Weighted clusters for the spin-1/2 Heisenberg model on the columnar dimer square lattice, J = (1, 0.8, 0.2)

Spins 1/2 sit on the infinite columnar dimer square lattice. Its 2D cell has two sites (A1, A2), and A2(−1,0) is A2 shifted by (−1,0) cells. Each cell's four bonds form three symmetry classes:
class 1, J₁ = 1: A1–A2 (making dimers)
class 2, J₂ = 0.8: A1–A2(−1,0) (making dimers)
class 3, J₃ = 0.2: A1–A1(0,1), A2–A2(0,1) (making chains)
H = Σ J Sᵢ·Sⱼ counts each bond once, with ħ = 1. Bound the ground-state energy per site, e.

Bounds are rounded outwards (lower ones down, upper ones up). Unless stated otherwise, gaps and percentages come from the printed numbers.

Let c₁, c₂, c₃ be the means of ⟨S·S⟩ over each class. Then e = 0.5 c₁ + 0.4 c₂ + 0.2 c₃. Adding angular momenta shows c₁ + c₂ ≥ −1 on a two-arm star (A1, A2, A2(−1,0)) and c₁ + 2c₃ ≥ −5/4 on a three-arm star (A1, A2, A1(0,1), A1(0,−1)). Multiplying by 0.4 and 0.1 and summing gives e ≥ −0.5250.

Any state bounds e from above. These repeat a unit along the given cell vectors, perhaps with commuting or disjoint gates on top, so that interval arithmetic can evaluate them on the infinite lattice.
optimized unit | repeated by | e ≤
four unentangled spins | (1,0) (0,2) | −0.275 + 10⁻⁶
four spins with 8 commuting gates exp(−iθSᶻSᶻ), one a bond, in local axes | (1,0) (0,2) | −0.4008
two 10-site clusters | (2,−2) (1,4) | −0.4086
two 10-site clusters joined by three 4-site gates | (2,−2) (1,4) | −0.4163

For Anderson's cluster bound, spread one cell's total couplings, 1 for c₁, 0.8 for c₂ and 0.4 for c₃, over the matching terms in a cluster, to make an operator W. Averaged over its symmetry copies, ⟨W⟩ = 2e in the ground state, so e ≥ λ/2 for its lowest eigenvalue λ. The weights can be tuned, and other terms added with weights that cancel over equivalent places, since neither changes that average. These are six of 50 clusters tried with tuned weights, each the best trade-off of bound and simplicity in its size range, except IV, picked as a weaker contrast:
I, A1 with its four neighbours and two further sites: A1, A2(−1,0), A2, A1(−1,0), A1(1,0), A1(0,1), A1(0,−1)
II, A1 with its four neighbours and four further sites: A1, A2(−1,0), A2, A1(−1,0), A1(1,0), A1(0,1), A1(0,−1), A2(0,1), A2(0,−1)
III, A1 with its four neighbours and six further sites: A1, A2(−1,0), A2, A1(−1,0), A1(1,0), A1(0,1), A1(0,−1), A2(−1,1), A2(−1,−1), A2(0,1), A2(0,−1)
IV, a class-1 bond with its six neighbours and four further sites: A1, A2, A1(1,0), A2(−1,0), A1(0,1), A1(0,−1), A2(0,1), A2(0,−1), A1(1,1), A1(1,−1), A2(−1,1), A2(−1,−1)
V, A1 with its four neighbours and eight further sites: A1, A2(−1,0), A2, A1(−1,0), A1(1,0), A1(0,1), A1(0,−1), A2(−1,1), A2(−1,−1), A2(0,1), A2(0,−1), A1(1,1), A1(1,−1)
VI, a class-1 bond with its six neighbours and eight further sites: A1, A2, A1(1,0), A2(−1,0), A1(−1,0), A2(1,0), A1(2,0), A2(−2,0), A1(0,1), A1(0,−1), A2(0,1), A2(0,−1), A1(1,1), A1(1,−1), A2(−1,1), A2(−1,−1)

The table has certified lower bounds on e, with the number of free weights in brackets. The gap is from a row's best bound to the best trial state's energy, relative to that energy's magnitude, 0.4163.
cluster | sites | bonds by class | equal weights | tuned weights | added pair terms | added four-site terms | gap | seconds
I | 7 | 2+2+2 | −0.5054 | −0.4623 (2) | −0.4591 (5) | none free | 10% | <0.1
II | 9 | 4+2+4 | −0.5262 | −0.4547 (4) | −0.4486 (11) | −0.4486 (59) | 7.8% | 0.4
III | 11 | 4+4+6 | −0.4667 | −0.4491 (6) | −0.4423 (18) | −0.4417 (144) | 6.1% | 16
IV | 12 | 3+6+8 | −0.4842 | −0.4655 (3) | −0.4635 (8) | −0.4635 (64) | 11% | 1
V | 13 | 4+6+8 | −0.4774 | −0.4468 (8) | −0.4418 (28) | not run | 6.1% | 2
VI | 16 | 5+8+8 | −0.4641 | −0.4410 (5) | −0.4366 (19) | not run | 4.9% | 18
On VI, tuned weights close 48% of the gap from −0.4641 and added pair terms 9.2%. The 11 sites of III beat the 12 of IV by 0.0218.

Number the sites of VI from 1 to 16. Each row's terms share its weight evenly.
for | terms | equal weight | mean in a ground state of that W | tuned weight
c₁ | 1–2 | 0.2 | −0.627 | 0.56
c₁ | 3–6, 4–5 | 0.4 | −0.548 | 0.36
c₁ | 9–11, 10–12 | 0.4 | −0.528 | 0.08
c₂ | 1–4, 2–3 | 0.2 | −0.205 | 0.66
c₂ | 5–8, 6–7 | 0.2 | −0.428 | 0.08
c₂ | 9–15, 10–16, 11–13, 12–14 | 0.4 | −0.421 | 0.06
c₃ | 1–9, 1–10, 2–11, 2–12 | 0.2 | −0.146 | 0.32
c₃ | 3–13, 3–14, 4–15, 4–16 | 0.2 | −0.239 | 0.08
Equal weights let c₂ be −0.428 on 5–8 but −0.205 on the equivalent 1–4. Tuning gives these two terms the weights 0.040 and 0.33, and both means become −0.325 in a mixture of the tuned W's lowest states. For total Sᶻ = 0, 1, 2, 3, 4, W's lowest levels are −0.8820, −0.8782, −0.8703, −0.8576, −0.8092, and no other sector goes below the least of them. With these rounded weights, interval Cholesky factorization proves W ≥ −0.8820, so e ≥ −0.4410.

That optimum still tells apart operators that the lattice makes equivalent. Added terms equalize the sets (a), (b) and (c) in turn, each the best of up to four tried, using eight of the 14 further free weights.
set | added terms | mean just before its turn | weight
(a) | S·S on 1–13, 1–14, 2–15, 2–16 | −0.130 | 0.06
(a) | S·S on 3–9, 3–10, 4–11, 4–12 | −0.151 | 0
(a) | S·S on 5–9, 5–10, 6–11, 6–12 | −0.165 | −0.01
(a) | S·S on 7–13, 7–14, 8–15, 8–16 | −0.362 | −0.05
(b) | S·S on 1–8, 2–7 | −0.143 | 0.04
(b) | S·S on 3–4 | −0.158 | −0.02
(b) | S·S on 13–15, 14–16 | −0.434 | −0.02
(c) | S·S on 1–3, 2–4 | 0.185 | −0.11
(c) | S·S on 1–5, 2–6 | 0.186 | 0.14
(c) | S·S on 3–7, 4–8 | 0.184 | −0.07
(c) | S·S on 9–13, 10–14, 11–15, 12–16 | 0.192 | 0.04
The eight earlier weights are now 0.52, 0.37, 0.11, 0.67, 0.04, 0.09, 0.28, 0.12. With this rounding, W ≥ −0.8733, so e ≥ −0.4367, a gain of 0.0043. With unrounded weights, the three steps bring 59%, 38% and 3% of the gain. The table's −0.4366 comes from a separate certificate, with all 19 free weights tuned to seven decimals.

The best lower bound is the table's entry for VI with added pair terms, whose certificate isn't printed. So −0.4366 ≤ e ≤ −0.4163, which is 0.1413 to 0.1616 below the unentangled state's −0.275. Quantum Monte Carlo on 960 sites at temperature 1/40 gives an uncertified −0.4253 ± 0.0001, 56% of the way from the lower bound to the upper.
uncertified mean | optimum of cluster VI | best trial state | difference × coefficient in e
c₁ | −0.5490 | −0.5672 | −0.0091
c₂ | −0.3241 | −0.2935 | 0.0122
c₃ | −0.1620 | −0.0765 | 0.0171
The last column adds up to 0.0202, which differs from cluster VI's gap of 0.0203 owing to rounding.

Retuning cluster V, without added terms, at other values of J₂ gives these bounds, beside its uncertified means:
J₂ | e ≥ | c₁ | c₂ | c₃
0.2 | −0.3873 | −0.72 | −0.06 | −0.11
0.4 | −0.3974 | −0.69 | −0.14 | −0.12
0.6 | −0.4167 | −0.63 | −0.25 | −0.15
1 | −0.4878 | −0.45 | −0.46 | −0.16
1.2 | −0.5378 | −0.37 | −0.54 | −0.14
1.6 | −0.6572 | −0.25 | −0.64 | −0.10
Used as a trial state at another J₂, the original ground state has energy e + (0.5 c₂)(J₂ − 0.8), which can't be below that row's bound. Since e ≤ −0.4163, J₂ = 1.6 gives c₂ ≥ (−0.6572 + 0.4163)/0.4 ≥ −0.603 and J₂ = 0.2 gives c₂ ≤ (−0.3873 + 0.4163)/(−0.3) ≤ −0.096.